Slowest relaxation of a stirred mixture of 4 species

N particles react by
2A ⇌ A + B, k = 4 forward, 2 back
A + C ⇌ 2B, k = 4 forward, 1 back
A + D ⇌ 2C, k = 2 forward, 4 back
2B ⇌ B + D, k = 1 forward, 1 back
B + C ⇌ B + D, k = 2 forward, 1 back
B + C ⇌ C + D, k = 1 forward, 1 back
B + D ⇌ C + D, k = 2 forward, 4 back
at rates k·nn′/N, or k·n(n − 1)/N for like reactants. Bound the master equation's least nonzero decay rate Δ, over all compositions, as N → ∞.

All bounds are rounded outwards (lower ones down, upper ones up). The percentage width comes from the printed bounds.

Write dp/dt = −Hp/N. Detailed balance holds at A:B:C:D = 1:2:1:2, so H is similar to a sum of positive terms hᵢⱼ, one for each pair of particles. Two particles: H = [[8,−2], [−8,2]] on AA,AB; H = [[4,−2,0,0,0], [−4,4,0,−1,0], [0,0,3,−1,−1], [0,−2,−2,4,−4], [0,0,−1,−2,5]] on AC,BB,BC,BD,CD; H = [[2,−8], [−2,8]] on AD,CC; and H = 0 on any other pair. So a pair term has norm 10.

Upper bounds. The fractions obey a′ = −4a² + 2ab − 4ac − 2ad + b² + 4c², b′ = 4a² − 2ab + 8ac − 3b² − bc − bd + 5cd, c′ = −4ac + 4ad + b² − 2bc + 3bd − 8c² − 4cd, d′ = −2ad + b² + 3bc − 2bd + 4c² − cd. Near an equilibrium, linear observables are eigenfunctions up to an error of order 1/√N, so each nonzero eigenvalue x of the linearized dynamics is at least Δ. Among the species present, its matrix is minus the Jacobian. For absent species it is instead minus the rate matrix of one such particle in that background, which counts as lost when a reaction leaves two of them. For example, by composition A:B:C:D,
0:0:0:1 has [[2,0,0,0], [0,4,−4,0], [0,−2,5,0], [0,0,0,0]], x(x − 2)(x² − 9x + 12) = 0, so Δ ≤ (9 − √33)/2 ≤ 1.628.
1:2:1:2 has [[12,−6,−4,2], [−12,17,−16,−3], [−4,−8,32,−6], [4,−3,−12,7]]/6, x(18x³ − 204x² + 627x − 412) = 0, so Δ ≤ 0.8995.

Lower bounds. H² sums products of pair terms that coincide (≥ 0), share one particle (T) or are disjoint (R ≥ 0). If T + tR ≥ κH for n particles and some fixed t, averaging over the n-subsets of N particles gives T + tR(n − 3)/(N − 3) ≥ κH(N − 2)/(n − 2). For large N the left side is at most H², so Δ ≥ κ/(n − 2).

Lower bounds on Δ as n grows. Knabe's version uses only the n-particle gap ε and the pair term's norm, and the other columns are κ/(n − 2):
n | largest matrix | gap ε of H ≥ | Knabe (ε − 10)/(n − 2) | t = 0 | t = 1 | t = 100 | seconds
3 | 19 | 1.177 | none | fails (≈ −6.2) | fails (≈ −6.2) | fails (≈ −6.2) | 0.02
4 | 34 | 2.191 | none | fails (≈ −3.0) | fails (≈ −2.3) | fails (≈ −0.29) | 0.02
5 | 55 | 3.022 | none | fails (≈ −1.7) | fails (≈ −1.0) | 0.508 | 0.03
7 | 119 | 4.652 | none | fails (≈ −0.62) | fails (≈ −0.045) | 0.821 | 0.06
10 | 285 | 7.332 | none | fails (≈ −0.029) | 0.347 | 0.882 | 0.3

So 0.882 ≤ Δ ≤ 0.8995, a width of 1.9% of the upper bound. A worst state (uncertified) at n = 10, t = 100 has mean composition 19:31:15:35%, against 17:33:17:33% for the best equilibrium above.